The ground-state spin of Cr₇ as a 7-site fragment of the face-centred cubic lattice

All 7 sites are Cr³⁺ (s = 3/2). H = Σ J Sᵢ·Sⱼ over 12 bonds (model values, cm⁻¹):
J = 20 on 1–4, 2–4, 2–6, 3–5, 4–7, 6–7
J = 8 on 2–3, 2–5, 2–7, 3–7, 4–6, 5–7
Without diagonalizing, which total spin from 1/2 to 21/2 has the least energy E(S)? M is the total Sᶻ.

Bounds are rounded outwards (lower ones down, upper ones up). Differences and the percentage come from the printed bounds.

Lieb–Mattis fails on the loop 2–3–5–2, with its 3 antiferromagnetic bonds. A best collinear state turns 3, 4, 6 down and frustrates 2–5, 2–7, 4–6, 5–7, for an energy −378 + 2×72 = −234 and |M| = 3/2.

S(A) sums the spins on the sites A, and a ⊗ b → c gives the sizes of two spins and of their sum. In a coupled state Sᵢ acts as gᵢS(A) (projection theorem), with g = 1 at first. Joining A to B adds the energy K times the product S(A)·S(B), where K = Σ J gᵢgⱼ over the bonds between them:
  Align S(2,7) to 3: g = 1/2, inner bonds 8×2.25 = 18.
  S(2,7) with S₆, 3 ⊗ 3/2 → 3/2: product (3.75 − 12 − 3.75)/2 = −6, K = 2×20×(1/2) = 20, energy −120; g scales by (12 − 6)/3.75 = 8/5 and −3/5.
  S₃ with S₅, 3/2 ⊗ 3/2 → 1: product (2 − 3.75 − 3.75)/2 = −2.75, K = 20, energy −55; g scales by 1/2 and 1/2.
  S₁ with S(2,6,7), 3/2 ⊗ 3/2 → 3: product (12 − 3.75 − 3.75)/2 = 2.25, K = 0, energy 0; g scales by 1/2 and 1/2.
  S(3,5) with S₄, 1 ⊗ 3/2 → 5/2: product (8.75 − 2 − 3.75)/2 = 1.5, K = 0, energy 0; g scales by (2 + 1.5)/8.75 = 2/5 and 3/5.
  S(1,2,6,7) with S(3,4,5), 3 ⊗ 5/2 → 1/2: product (0.75 − 12 − 8.75)/2 = −10, K = 20×(1/2)×(3/5) + 4×8×(1/5)×(2/5) + 2×20×(2/5)×(3/5) + 8×(−3/10)×(3/5) = 16.72, energy −167.2.
So min E ≤ 18 − 120 − 55 − 167.2 = −324.2, with S = 1/2. A matrix-product state certifies E(1/2) ≤ −328.81. Any sector with a lower bound above that is out.

Split H − 32M into solvable pieces, whose minima add up to a lower bound. M′ is a piece's own M:
  12 S₁·S₄ − 24M′ is least at 3/2 ⊗ 3/2 → 1: 12×(−2.75) − 24×1 = −57
  12 S₂·S₆ − 12M′ is least at 3/2 ⊗ 3/2 → 0: 12×(−3.75) − 12×0 = −45; likewise S₆·S₇
  4 S₃·S₅ − 8M′ is least at 3/2 ⊗ 3/2 → 1: 4×(−2.75) − 8×1 = −19
  4 S₄·S(2,7) is least at 3/2 ⊗ 3 → 3/2: 4×(−6) = −24
  8 S₄·S(1,2,7) is least at 3/2 ⊗ 9/2 → 3: 8×(−8.25) = −66
  4 S(2,3,5)² − 12M′ is least at spin 1/2: 4×0.75 − 12×(1/2) = −3; likewise S(3,5,7)²
  4 S(2,4,6,7)² − 8M′ is least at spin 0: 4×0 − 8×0 = 0
Bonds in several pieces get their full J: 12 + 8 = 20 on 1–4, 2–6; 2×8 + 4 = 20 on 2–4, 3–5 (and bonds equivalent by symmetry). The pieces' fields total 24 on 1; 2×12 + 8 = 32 on 2, 3, 5, 6, 7; 24 + 8 = 32 on 4. The field missing on single spins costs at most 8×(3/2) = 12. Subtract the squares' s(s+1) terms, 150. The sum is −57 − 2×45 − 19 − 24 − 66 − 2×3 − 12 − 150 = −424, so at M = S, E(S) ≥ −424 + 32S. That reaches −328.81 at S ≈ 2.97, and excludes S ≥ 7/2.

A moment bound minimizes ⟨H⟩ requiring only ⟨O†O⟩ ≥ 0 for spin polynomials O of a given degree (at degree 3, scalars and vectors on connected sites), and that S² acts as S(S+1) in the moments used. Optimality adds two facts about a sector's lowest state: ⟨[H, Sᵢ·Sⱼ×Sₖ]⟩ = 0, and ⟨[O, [H, O]]⟩ ≥ 0 for O = Σ c Sᵢ·Sⱼ. Certified bounds on E(S) (costs are for S = 1/2), with a dash where one wasn't run:
S | multiplets | degree 1 (12 moments, <0.1 s) ≥ | degree 2 (111, <0.1 s) ≥ | + optimality (111, 0.1 s) ≥ | + degree 3 (437, 0.6 s) ≥ | trial ≤
1/2 | 210 | −412.05 | −328.99 | −328.95 | −328.83 | −328.81
3/2 | 364 | −400.22 | −321.11 | −321.00 | −320.75 | −320.74
5/2 | 426 | −379.79 | −298.57 | – | – | –
The spins not listed are already excluded.

Degree 1 removes none; degree 2 removes S = 3/2 and 5/2. E(1/2) is enclosed to 0.02 cm⁻¹ (0.0061% of 328.81). So the ground state has S = 1/2, and not the collinear 3/2. The lowest level of another spin lies between −320.75 + 328.81 = 8.06 and −320.74 + 328.83 = 8.09 cm⁻¹ higher.

Uncertified, symmetrized ⟨Sᵢ·Sⱼ⟩ at S = 1/2 in the last relaxation (trial state in brackets), for one bond of each symmetry class: −2.97 (−2.97) on 1–4, −0.92 (−0.92) on 2–3, −2.55 (−2.55) on 2–4, −2.95 (−2.95) on 2–6, 2.25 (2.25) on 2–7, −2.75 (−2.75) on 3–5, 2.10 (2.10) on 4–6.